The best shape of cluster for the Kondo lattice model on the frustrated diamond chain at n = 3/2

Spin-½ electrons move on an infinite one-dimensional lattice with sites A, B and C in each cell. Each site i also has a localized spin ½, labelled i′. Each cell's bonds, with the far end's cell offset in brackets, are of two types:
  α (sides): A–B, A–C, B–A(1), C–A(1), with t = 1
  β (short diagonals): B–C, with t = 0.8
Coordination numbers are 4 for A, and 3 for B and C.

  H = −Σ_bonds t T_ij + Σ_sites J_K S_i·S_i′,

with T_ij = Σ_σ (c†_iσ c_jσ + h.c.), n_i = n_i↑ + n_i↓ and S_i the spin at i. Here J_K = 1. There are n = 3/2 electrons per site, or 9/2 per cell, and e is the ground-state energy per site.

Which of these clusters of five sites gives the highest lower bound on e? Sites are named by position, so B1 is site B of cell 1.
  (a) A0 B0 A1 B1 C1
  (b) B0 C0 A1 B1 C1
  (c) A0 B0 C0 A1 B1

Bounds are rounded outwards (lower ones down, upper ones up). Gaps come from the printed numbers.

Averaging a ground state over the lattice's symmetries keeps its energy and gives equivalent terms equal means. The equivalent sites are B ~ C. So if a cluster operator h has the same total coefficient, for each type of term, as one cell of H − μ Σ n_i, then 3e − 4.5μ = ⟨h⟩, which is at least the lowest level λ of h over all sectors of particle number and Sᶻ. Each bound has its own best μ, and a cluster's means refer to a mixture of the lowest states of h with the right density. A cell has four α bonds and one β bond, so with the sites numbered as listed, equal weights are:
cluster | bonds | shape | weight of a bond (α, β) | of a site (A, B)
(a) | α 12 23 34 35, β 45 | triangle, two dangling sites | 1, 1 | 1/2, 2/3
(b) | α 13 23 34 35, β 12 45 | two triangles | 1, 1/2 | 1, 1/2
(c) | α 12 13 24 34 45, β 23 | two triangles, one dangling site | 4/5, 1 | 1/2, 2/3

Upper bounds come from trial states. Uncorrelated sites, filled at random so as to minimize just the on-site terms, have energy −0.375. A Fermi sea among frozen local spins in a tripled cell (a net spin of 0.03 per site, densities that differ by up to 0.21 on equivalent sites) gives e ≤ −0.9524. Matrix-product states of bond dimension 16, 40 and 100 give e ≤ −1.0180, −1.0378 and −1.0433. A gap is the distance from a lower bound to −1.0433, relative to the energy −0.375 + 1.0433 = 0.6683 gained over the uncorrelated sites.

Each bound is at its best μ. N lists the particle numbers in one optimal mixture, with uncertified probabilities.
cluster | equal weights | optimized weights | gap | N | seconds
(a) | −1.3823 | −1.2418 | 30% | 7 (0.61), 8 (0.39) | 2
(b) | −1.2366 | −1.2366 | 29% | 7 (0.13), 8 (0.87) | 0.9
(c) | −1.2159 | −1.1697 | 19% | 7 (0.56), 8 (0.44) | 2

Cluster (c) is best either way. Here a cluster with more bonds always gives the better optimized bound. Reweighting helps (a) most, by 0.1405.

The weights of (a), at μ = 1.84, round to
  h = −0.48 T_12 − 1.02 T_23 − 2.5(T_34 + T_35)/2 − 0.8 T_45 + 0.11 S_1·S_1′ + 0.89 S_3·S_3′ + 1.39 S_2·S_2′ + 0.61(S_4·S_4′ + S_5·S_5′)/2 − 0.08 n_1 − 1.76 n_3 − 1.7 n_2 − 1.98(n_4 + n_5)/2.
With 0, 1, 2, … electrons the lowest levels are about 0.00, −4.22, −7.74, −10.31, −11.40, −11.76, −11.971, −12.005, −12.006, −11.80, −11.04. The proved minimum gives e ≥ [−12.0057 + 1.84 × 4.5]/3 = −1.2419. A separate certificate, not shown, has less rounded coefficients, and its own minimum over all particle numbers gives −1.2418.

For (c), at μ = 1.45, h is the sum over rows of the coefficient times the average of the operators.
operators | equal share | mean at equal shares (uncertified) | optimized coefficient, rounded
T_ij on α bonds, total −4:
  T_12, T_13 | 2/5 | 0.65 | −1.17
  T_24, T_34 | 2/5 | 0.82 | −2.3
  T_45 | 1/5 | 0.80 | −0.53
S_i·S_i′ on A, total 1:
  S_1·S_1′ | 1/2 | −0.14 | 0.24
  S_4·S_4′ | 1/2 | −0.15 | 0.76
S_i·S_i′ on B and C, total 2:
  S_2·S_2′, S_3·S_3′ | 2/3 | −0.29 | 1.72
  S_5·S_5′ | 1/3 | −0.09 | 0.28
n_i on A, total −1.45:
  n_1 | 1/2 | 1.57 | −0.21
  n_4 | 1/2 | 1.24 | −1.24
n_i on B and C, total −2.9:
  n_2, n_3 | 2/3 | 1.44 | −2.55
  n_5 | 1/3 | 1.76 | −0.35
The terms that leave no choice add −0.8 T_23.
The levels are about 0.00, −3.87, −7.09, −8.24, −9.06, −9.71, −9.95, −10.036, −10.033, −9.56, −8.70. The proved minimum gives e ≥ [−10.0356 + 1.45 × 4.5]/3 = −1.1702. A separate certificate with less rounded coefficients gives −1.1697. Equal weights let ⟨n_1⟩ exceed ⟨n_4⟩ by 0.33, and the optimum brings both to about 1.39.

The gap 0.1264 of (c) splits among the terms of H by the difference of their uncertified means:
term | coefficient per site | mean in the bound | in the best trial state | part of the gap
T_ij on α bonds | −4/3 | 0.758 | 0.635 | 0.164
T_ij on β bonds | −4/15 | −0.178 | −0.095 | −0.022
S_i·S_i′ on A | 1/3 | −0.132 | −0.156 | −0.008
S_i·S_i′ on B and C | 2/3 | −0.244 | −0.256 | −0.008

Two shapes can share H, each adding its own λ. Pairing (c) with (b) gains nothing at this precision. No other pair was tried.

Result: −1.1697 ≤ e ≤ −1.0433, a gap of 19%. The lower bound comes from the separate certificate for cluster (c). The best mean-field energy found, −0.9524, is too high by 0.0909 to 0.2173.

With J_K tripled, the optimized bounds become (a) −1.8117, (b) −1.7560 and (c) −1.7573, so now (b) is best.